Charge transfer with three strictly correlated electrons on 8 sites of a square lattice

A finite lattice model has three electrons, at most one per site. The sites are A (2,0), B (0,1), C (1,1), D (2,1), E (4,1), F (2,2), G (3,2), H (4,2):

      A
  B C D   E
      F G H

The Coulomb pair energy 36/r is rounded to w = 36, 25, 18, 16, 13, 12, 11, 9, 9 at squared distances r² = 1, 2, 4, 5, 8, 9, 10, 16, 17. For 0 ≤ x ≤ 0.4 the mean occupations are ρ = A 0.4 − x, B 1 − x, C 0.7 − x, D 0.2 + x, E x, F 0.4, G 0.3, H x. A plan is a mixture of configurations (lists of occupied sites) with these means, and V(x) is the least mean repulsion of any plan.

The pair energies are
   B  C  D  E  F  G  H
A 16 25 36 16 18 16 13
B    36 18  9 16 11  9
C       36 12 25 16 11
D          18 36 25 16
E             16 25 36
F                36 18
G                   36

Lower bounds. For a potential u on the sites, let c be the least of repulsion minus summed u over the 56 configurations. Averaging over a plan gives V(x) ≥ c + Σ u_i ρ_i(x), a line of slope u_D + u_E + u_H − u_A − u_B − u_C. Each u below is optimal at the stated x, and a configuration that attains c is in brackets.
1. At x = 0, u = (21, 30, 48, 34, 1, 21, 7, 0) has c = 77 − 99 = −22 (ABC) and Σuρ = 89.3 − 64x, so V ≥ 67.3 − 64x.
2. At x = 0.4, u = (7, 0, 12, 27, 14, 26, 26, 15) has c = 49 − 48 = 1 (AFH) and Σuρ = 34.8 + 37x, so V ≥ 35.8 + 37x.
3. Lines 1 and 2 cross at x ≈ 0.31, where u = (9, 17, 29, 20, 0, 19, 12, 1) has c = 50 − 45 = 5 (ABF) and Σuρ = 56.1 − 34x, so V ≥ 61.1 − 34x.
4. Lines 1 and 3 cross at x ≈ 0.21, where u = (17, 26, 44, 35, 2, 25, 11, 0) has c = 50 − 68 = −18 (ABF) and Σuρ = 83.9 − 50x, so V ≥ 65.9 − 50x.
5. Lines 2 and 3 cross at x ≈ 0.36, where u = (7, 0, 12, 18, 5, 17, 17, 6) has c = 43 − 24 = 19 (ABG) and Σuρ = 26.7 + 10x, so V ≥ 45.7 + 10x.
6. Lines 1 and 4 cross at x = 0.1, where u = (20, 29, 47, 38, 2, 25, 11, 0) has c = 50 − 74 = −24 (ABF) and Σuρ = 90.8 − 56x, so V ≥ 66.8 − 56x.
7. Lines 1 and 6 cross at x ≈ 0.06, where u = (20, 29, 47, 35, 2, 22, 8, 0) has c = 50 − 71 = −21 (ABF) and Σuρ = 88.1 − 59x, so V ≥ 67.1 − 59x.
8. Lines 1 and 7 cross at x = 0.04, where u = (20, 29, 47, 34, 1, 21, 7, 0) has c = 50 − 70 = −20 (ABF) and Σuρ = 87.2 − 61x, so V ≥ 67.2 − 61x.

Upper bounds. At both ends, and wherever the highest line changes, a plan attains it:
x = 0: 0.3 ABF + 0.3 BCG + 0.2 BCD + 0.1 ABC + 0.1 BCF costs 0.3·50 + 0.3·63 + 0.2·90 + 0.1·77 + 0.1·77 = 67.3.
Lines 1 and 8, x = 0.1/3 = 1/30: 1/3 ABF + 0.3 BCG + 7/30 BCD + 1/30 ACF + 1/30 BCE + 1/30 BCF + 1/30 BCH costs (1/3)·50 + 0.3·63 + (7/30)·90 + (1/30)·68 + (1/30)·57 + (1/30)·77 + (1/30)·56 = 391/6.
Lines 8 and 7, x = 0.1/2 = 0.05: 0.3 ABF + 0.3 BCG + 0.2 BCD + 0.05 ACF + 0.05 BCE + 0.05 BCF + 0.05 BDH costs 0.3·50 + 0.3·63 + 0.2·90 + 0.05·68 + 0.05·57 + 0.05·77 + 0.05·43 = 64.15.
Lines 7 and 6, x = 0.3/3 = 0.1: 0.3 BCG + 0.2 ABF + 0.1 ACF + 0.1 BCD + 0.1 BCF + 0.1 BDE + 0.1 BDH costs 0.3·63 + 0.2·50 + 0.1·68 + 0.1·90 + 0.1·77 + 0.1·45 + 0.1·43 = 61.2.
Lines 6 and 4, x = 0.9/6 = 0.15: 0.25 BCG + 0.15 ACF + 0.15 BCF + 0.15 BDE + 0.15 BDH + 0.1 ABF + 0.05 BDG costs 0.25·63 + 0.15·68 + 0.15·77 + 0.15·45 + 0.15·43 + 0.1·50 + 0.05·54 = 58.4.
Lines 4 and 3, x = 4.8/16 = 0.3: 0.3 BDH + 0.3 CEF + 0.2 BDG + 0.1 ABF + 0.1 BCG costs 0.3·43 + 0.3·53 + 0.2·54 + 0.1·50 + 0.1·63 = 50.9.
Lines 3 and 5, x = 15.4/44 = 0.35: 0.3 BDH + 0.3 CEF + 0.25 BDG + 0.05 ABG + 0.05 BEF + 0.05 CFH costs 0.3·43 + 0.3·53 + 0.25·54 + 0.05·43 + 0.05·41 + 0.05·54 = 49.2.
Lines 5 and 2, x = 9.9/27 = 11/30: 0.3 BDH + 4/15 BDG + 4/15 CEF + 1/15 BEF + 1/30 AFH + 1/30 CEG + 1/30 CFH costs 0.3·43 + (4/15)·54 + (4/15)·53 + (1/15)·41 + (1/30)·49 + (1/30)·53 + (1/30)·54 = 1481/30.
x = 0.4: 0.3 BDH + 0.2 BDG + 0.2 CEF + 0.1 BEF + 0.1 CFH + 0.1 DEG costs 0.3·43 + 0.2·54 + 0.2·53 + 0.1·41 + 0.1·54 + 0.1·68 = 50.6.
Mixing neighbouring plans attains it in between, so V is exact throughout. Its greatest sag below its end-to-end chord is 3.88, and relative to that the largest gap was 81% with 2 lines, 38% with 3, 7.7% with 4 or 5, 2.9% with 6 and 0.52% with 7.

At a kink two potentials are optimal, so their difference stops a combination of counts n from fluctuating:
x | slope | in every optimal plan
1/30 | −64 → −61 | n(ABC) = 2
0.05 | −61 → −59 | n(DEFG) = 1
0.1 | −59 → −56 | n(DFG) = 1
0.15 | −56 → −50 | n(EFGH) = 1
0.3 | −50 → −34 | 16n(GH) + 13n(E) + 9n(F) + 7n(A) + 6n(B) = 22, and also n(ACD) = 1
0.35 | −34 → 10 | 7n(EGH) − 15n(BC) = −8
11/30 | 10 → 37 | n(ABC) = 1
For any bias b between −34 and 10, V(x) − bx is least at x = 0.35.